Ring puckering of 1,2-dioxetane

Let x measure the puckering of the four-membered ring in 1,2-dioxetane (SMILES C1COO1), as mass-weighted distance from planarity along a relaxed path, in units of 1.2 √u Å. In cm⁻¹, on the whole line,

H = −11.7 d²/dx² + V, V = −486.3x² + 264.4x⁴.

V was fitted to MP2/def2-TZVPP energies for |x| ≤ 1.5 (rms error 2 cm⁻¹); the rounded numbers define H. Bound the lowest even and odd levels, E₀ and E₁, and their difference δ. All claims are about this model, not about experiment.

Bounds, including derived ones and any figure marked "at most", are rounded outwards (lower ones down, upper ones up). Widths, ratios and the percentage come from the printed numbers.

V has minima of −223.61 at x = ±0.959, with harmonic quantum 213.3. A tangent to V as a function of x² is an oscillator that lies under it:

V ≈ −226.72 + 3.3688x² + 264.4(x² − 0.926)².

Dropping the last term gives E₀ ≥ −220.5, from −226.72 + √(11.7·3.3688). That falls short of the best upper bound below by 97% of the zero-point energy, 96.99. The tangent at x² = 0.97 gives E₁ ≥ −195.9, from −248.77 + 3√(11.7·26.636).

Bazley and Fox keep part of what was dropped: R² ≥ RPR for any projector P. For that take

V = −3056.464 + 1311.62x² + 264.4(x² − 3.4)².

Its oscillator has states |n⟩ at −3056.464 + 123.879(2n + 1), and R = x² − 3.4 has ⟨n|R|n⟩ = 0.04722(2n + 1) − 3.4 and ⟨n + 2|R|n⟩ = 0.04722√((n + 1)(n + 2)). The rest of V is 264.4R². With P on the first N states of a given parity, only finitely many levels move. For N = 1, R|0⟩ = −3.353|0⟩ + 0.06678|2⟩, so the even block is

[39.6, −59.2; −59.2, −2435.9],

with lowest eigenvalue at least −2438; the first unmoved even level is −1942. The smaller of the two bounds E₀, and is still below the tangent bound. Upper ends in the table are Ritz values in the same N + 1 states.

N | E₀ | E₁ | δ | width/final δ | time
1 | [−2438, −15] | [−2191, 6] | [−2176, 2444] | 1100 | 7 ms
2 | [−1944, −58] | [−1697, −60] | [−1639, 1884] | 860 | 7 ms
4 | [−962, −115] | [−719, −116] | [−604, 846] | 350 | 9 ms
6 | [−128.4, −126.4] | [−122.559, −122.474] | [3.8, 6.0] | 0.54 | 9 ms
8 | [−126.635, −126.619] | [−122.5140, −122.5089] | [4.105, 4.127] | 0.0054 | 10 ms
10 | [−126.619754, −126.619741] | [−122.509209, −122.509190] | [4.110532, 4.110564] | 7.8×10⁻⁶ | 10 ms

The two brackets separate at N = 6. At N = 4 the lower bound on E₀ is off by at most 840 and the upper one by at most 12. The last row also gives E₂ in [12.625677, 12.625711] and E₃ in [71.34084, 71.34096]. Since E₀ < V(0) = 0, the ground state of 1,2-dioxetane dips at planarity; the higher eigenvalues of the last row's matrices show that exactly 2 levels lie below the barrier. The splitting is 123.23 to 123.24 GHz. E₃ − E₂ is 14 times δ. The semiclassical estimate 213.3·exp(−2.586)/√(eπ) = 5.50, with the barrier integral at the harmonic level, is 1.34 times δ.

With the same V and other masses, and R chosen afresh for each:

change | kinetic coefficient | N | E₀ | δ | lower end/4.110532
D for H throughout | 9.21 | 10 | [−135.813, −135.812] | [1.9732, 1.9734] | 0.480
T for H throughout | 7.92 | 10 | [−141.401, −141.400] | [1.1823, 1.1824] | 0.288

Gaps and ratios use the printed bounds unless stated. Intermediate decimals and uncertified values are each rounded from full precision. The final bounds are the row N = 10, and the worked block is the row N = 1.